Bosons with pair hopping on the nbo net at filling 1

Each site of the infinite nbo net (the face and edge centres of a cubic lattice, with square-planar bonds) holds any number of bosons, n = b†b. A site has 4 neighbours.
H = −Σ_⟨ij⟩ K_ij + Σ u_i, with K_ij = b_i†b_j + (1/8)b_i†²b_j² + h.c. and u = (3/2)n(n − 1).
Bound e, the lowest energy per site at mean density ⟨n⟩ = 1.

Bounds and percentage ranges are rounded outwards (lower ends down, upper ends up). Gaps and other percentages come from the printed numbers.

Anderson's bound writes H as a sum of overlapping cluster Hamiltonians h, each at least its lowest level. A chemical potential handles the density: replacing u by v = u + 2.1n shifts e by 2.1. Each h conserves N = Σ n, so small N can be diagonalized (levels at or near the minimum are rounded down, to certified floors). For the tail of large N, h is bounded by a sum of one-site floors, since K_ij ≤ κ_i + κ_j with κ = (7/8)n + (1/8)n².
A bond has h = −K₁₂ + ¼(v₁ + v₂). On |1, 1⟩, |2, 0⟩ (symmetrized) it is [1.05, −2; −2, 1.55]. For N = 0…4 the lowest levels are 0, −0.475, −0.7156, −0.709, −0.454. For whole n the floor is 0.25n² − 0.725n ≥ 0.6n − 1.725 on each end, so h ≥ 0.6N − 3.45, which is at least −0.45 from N = 5 on. So e ≥ −2.1 + 2 × (−0.7156) ≥ −3.532.

For the star of bonds around a site, let h be 0.56u + 1.11n at the centre, plus the mean of 0.44u + 1.4n − 2K over its 4 neighbours. For N = 0…10 the lowest levels are 0, −0.34, −0.565, −0.706, −0.7747, −0.7754, −0.71, −0.581, −0.388, −0.132, 0.186. For whole n the floor is 0.59n² − 1.48n ≥ 0.26n − 1.15 on the centre and 0.1025n² − 0.2525n ≥ 0.26n − 0.615 on each of 4 tips, so h ≥ 0.26N − 3.61, which is at least −0.75 from N = 11 on. The stars add up to H with u replaced by u + 2.51n, so e ≥ −2.51 − 0.7754 ≥ −3.286.

Trial states bound e from above. The best Gutzwiller product of one-site states that was found has probabilities P(0), P(1), … ≈ 0.310, 0.440, 0.198, 0.045, 0.006, 0.001, <0.001, … with |⟨b⟩| = 0.99. From its unrounded amplitudes, on-site energy 1.1367 and hopping −4.2716 give e ≤ −3.134. Products of clusters of 2 sites, holding 1/4 of the bonds, give −3.140. Those of 4 sites, holding 3/8 of the bonds, give −3.143.

In the table, a cluster's bonds first have equal weights within a class, each with its share of its ends. Then each u, n and bond gets its own weight. The chemical potential is optimized for every entry. Sectors up to the listed N are certified one by one, on symmetric states, which hold the lowest level by Perron–Frobenius. A double star is a bond and every bond that touches it. Gaps from the reweighted bounds to −3.143 are relative to T = 4.26, the size of the hopping energy in the cluster product.
clusters | sites | N ≤ | states in the largest sector | e ≥ (equal) | e ≥ (reweighted) | gap | seconds
bonds | 2 | 24 | 13 | −3.532 | −3.532 | 9.1% | 0.08
stars | 5 | 13 | 194 | −3.288 | −3.286 | 3.4% | 0.2
hexagons | 6 | 15 | 1353 | −3.281 | −3.281 | 3.2% | 0.3
double stars | 8 | 19 | 20449 | −3.246 | −3.237 | 2.2% | 5

Once averaged over the lattice's symmetries, a state has the same ⟨n⟩, ⟨u⟩ and ⟨K⟩ throughout each class, and reweighting exploits that. The optimum of the equally weighted double stars has these uncertified averages:
part | averages | its best share of the class's u or K
α: 2 sites of degree 4 | ⟨n⟩ = 1.00, ⟨u⟩ = 1.018 | 0.69
β: 6 sites of degree 1 | ⟨n⟩ = 1.00, ⟨u⟩ = 0.967 | 0.31
1 bond α–α | ⟨K⟩ = 2.08 | 0.30
6 bonds α–β | ⟨K⟩ = 2.13 | 0.70
After reweighting, ⟨u⟩ = 1.012 on sites and ⟨K⟩ = 2.12 on bonds. Leaving the weights of n, of u or of the bonds unoptimized gives −3.237, −3.242 or −3.244. With all weights free, also making equivalent sites agree on every P(n) up to n = 4 adds nothing visible. At the reweighted optimum (−3.237) the 8-site cluster has N = 8, and P(n) ≈ 0.289, 0.467, 0.204, 0.037, 0.003, <0.001, … on a site of degree 4, against 0.307, 0.443, 0.199, 0.044, 0.006, 0.001, <0.001, … in the cluster product. Thus −3.237 ≤ e ≤ −3.143, and the Gutzwiller bound is too high by 0.21% to 2.5% of T.

With the hopping scaled by s, using reweighted hexagons:
s | e ≥ | Gutzwiller e ≤ | its largest |⟨b⟩|
1/4 | −0.354 | −0.217 | 0.82
1/2 | −1.231 | −1.080 | 0.95
3/4 | −2.236 | −2.082 | 0.98
5/4 | −4.346 | −4.213 | 0.99
As e is concave in s, the true hopping energy at s = 1 is at least (−4.346 + 3.143)/0.25 = −4.812 and at most (−3.143 + 1.231)/0.5 = −3.824.